Six strictly correlated electrons in a dome-shaped cloud

In continuous three-dimensional space, six electrons have a density ρ ∝ (1 − r²/4) for r < 2. Pairs at distance d repel with w = 1/d. V is the least mean repulsion of any plan, a joint distribution of the 6 positions with density ρ.

Bounds on V are rounded outwards (lower ones down, upper ones up), and percentages come from the printed numbers unless stated otherwise. Each ⟨1/r⟩_k is rounded up.

A simple plan puts electron k in the k-th concentric shell of unit charge, in a random direction. By Newton's theorem it sees the inner ones as central charges, so V ≤ Σ(k − 1)⟨1/r⟩_k ≤ 1·1.04 + 2·0.842 + 3·0.728 + 4·0.643 + 5·0.564 ≤ 10.30.

Upper bounds. The mean number N(r) within r is 1, 2, … at r = 0.842, 1.09, 1.29, 1.47, 1.65. Cut ρ into 2400 thin shells of equal weight, deal them into 400 equally likely configurations, optimize each one's angles and rotate it at random. Placing electrons at N(r) = t, 1 + t, 2 + t, … for 0 < t < 1 gives V ≤ 8.0483, the zigzag t, 2 − t, 2 + t, 4 − t, 4 + t, … gives 8.0151, and annealing the deal gives 8.0105 (5 s).

Lower bounds. Suppose w ≥ g = u(r) + u(r′) + Σ_{l≤L} K_l(r, r′) P_l(cos θ) at all radii and mutual angles θ, where each kernel K_l is positive semidefinite. Summed over all pairs and self-pairs, its term is a sum of squared multipole moments, which average at least those of ρ (zero for l > 0). So V ≥ 5∫ρu + ½∬ρρK₀ − ½Σ∫ρK_l(r, r). A semidefinite program finds g in 18 radial splines, and interval arithmetic checks it everywhere, lowering it slightly where needed. Gaps to the best plan are relative to its repulsion:
L | unknowns | V ≥ | gap | time | g at r = r′ = 1.3
0 | 171 | 6.2588 | 22% | 4 s | 0.385
1 | 342 | 7.8559 | 1.9% | 6 s | 0.537 + 0.204 cos θ
2 | 513 | 8.0007 | 0.12% | 6 s | 0.580 + 0.267 cos θ + 0.072 P₂
3 | 684 | 8.0009 | 0.12% | 8 s | 0.580 + 0.267 cos θ + 0.072 P₂
4 | 855 | no gain | 0.12% | 9 s | 0.580 + 0.267 cos θ + 0.072 P₂
Terms of g under 0.0005 in size are left out.

So 8.0009 ≤ V ≤ 8.0105. What follows is uncertified. In the best plan, multipole fluctuations account for 6% of the unrounded gap (l = 0), 22% (l = 1), 24% (l = 2) and 4% (l = 3). The rest is any other l, w − g on the plan's pairs, and discretization.

The bound's derivative approximates the Kantorovich potential v = δV/δρ; a trap −v would balance the repulsion. The last three columns are averages over the best plan, for an electron at r and for the count within r:
r | N(r) | ρ | v − v(1.9) | r² × outward force | distance to nearest neighbour | count's variance
0.48 | 0.20 | 0.42 | 1.52 | 0.20 | 1.5 | 0.16
0.7 | 0.60 | 0.39 | 1.30 | 0.52 | 1.5 | 0.24
0.88 | 1.13 | 0.36 | 1.11 | 0.87 | 1.5 | 0.40
1 | 1.59 | 0.34 | 0.968 | 1.17 | 1.5 | 0.49
1.1 | 2.04 | 0.31 | 0.851 | 1.43 | 1.5 | 0.21
1.2 | 2.54 | 0.29 | 0.733 | 1.72 | 1.5 | 0.55
1.3 | 3.08 | 0.26 | 0.617 | 1.96 | 1.5 | 0.70
1.4 | 3.63 | 0.23 | 0.504 | 2.20 | 1.6 | 0.62
1.5 | 4.19 | 0.20 | 0.394 | 2.41 | 1.6 | 0.41
1.6 | 4.73 | 0.16 | 0.289 | 2.62 | 1.6 | 0.68
1.7 | 5.22 | 0.12 | 0.188 | 2.81 | 1.7 | 0.58
1.9 | 5.90 | 0.044 | 0 | 3.16 | 1.9 | 0.09

How closely the rounded series for g follow w at r = r′ = 1.3:
θ | w | L = 1 | L = 2 | L = 4
15° | 2.947 | 0.734 | 0.903 | 0.903
30° | 1.486 | 0.714 | 0.856 | 0.856
45° | 1.005 | 0.681 | 0.787 | 0.787
60° | 0.769 | 0.639 | 0.705 | 0.705
75° | 0.632 | 0.590 | 0.620 | 0.620
90° | 0.544 | 0.537 | 0.544 | 0.544
105° | 0.485 | 0.484 | 0.482 | 0.482
120° | 0.444 | 0.435 | 0.438 | 0.438
150° | 0.398 | 0.360 | 0.394 | 0.394
180° | 0.385 | 0.333 | 0.385 | 0.385

Each program's dual is a relaxed pair distribution. In any plan 6 + 2⟨Σ_{i<j} P_l(cos θ)⟩ is a mean square, but these distributions need to keep it nonnegative only for l ≤ L:
l | L = 1 | L = 2 | L = 4 | plan
1 | 0.1 | 0.1 | 0.1 | 0.1
2 | −7 | 0.2 | 0.2 | 0.04
3 | 14 | 0.6 | 1.0 | 0.8
4 | 12 | 20 | 19 | 19
5 | −2.0 | −0.3 | −0.2 | 1.5
6 | 4 | 6 | 6 | 4

Some of the plan's configurations, as radii and angles from the outermost, with their repulsion before rounding:
1.6 at 0°, 1.6 at 90°, 1.5 at 90°, 1.4 at 169°, 1.0 at 95°, 0.38 at 80°: repulsion 7.95
1.7 at 0°, 1.6 at 93°, 1.4 at 89°, 1.3 at 174°, 0.95 at 89°, 0.55 at 76°: repulsion 7.97
1.8 at 0°, 1.6 at 95°, 1.3 at 89°, 1.2 at 176°, 0.90 at 85°, 0.66 at 76°: repulsion 7.97
2.0 at 0°, 1.5 at 93°, 1.4 at 92°, 1.2 at 178°, 0.85 at 80°, 0.74 at 76°: repulsion 7.99
2.0 at 0°, 1.5 at 93°, 1.4 at 92°, 1.2 at 179°, 0.81 at 79°, 0.79 at 78°: repulsion 7.99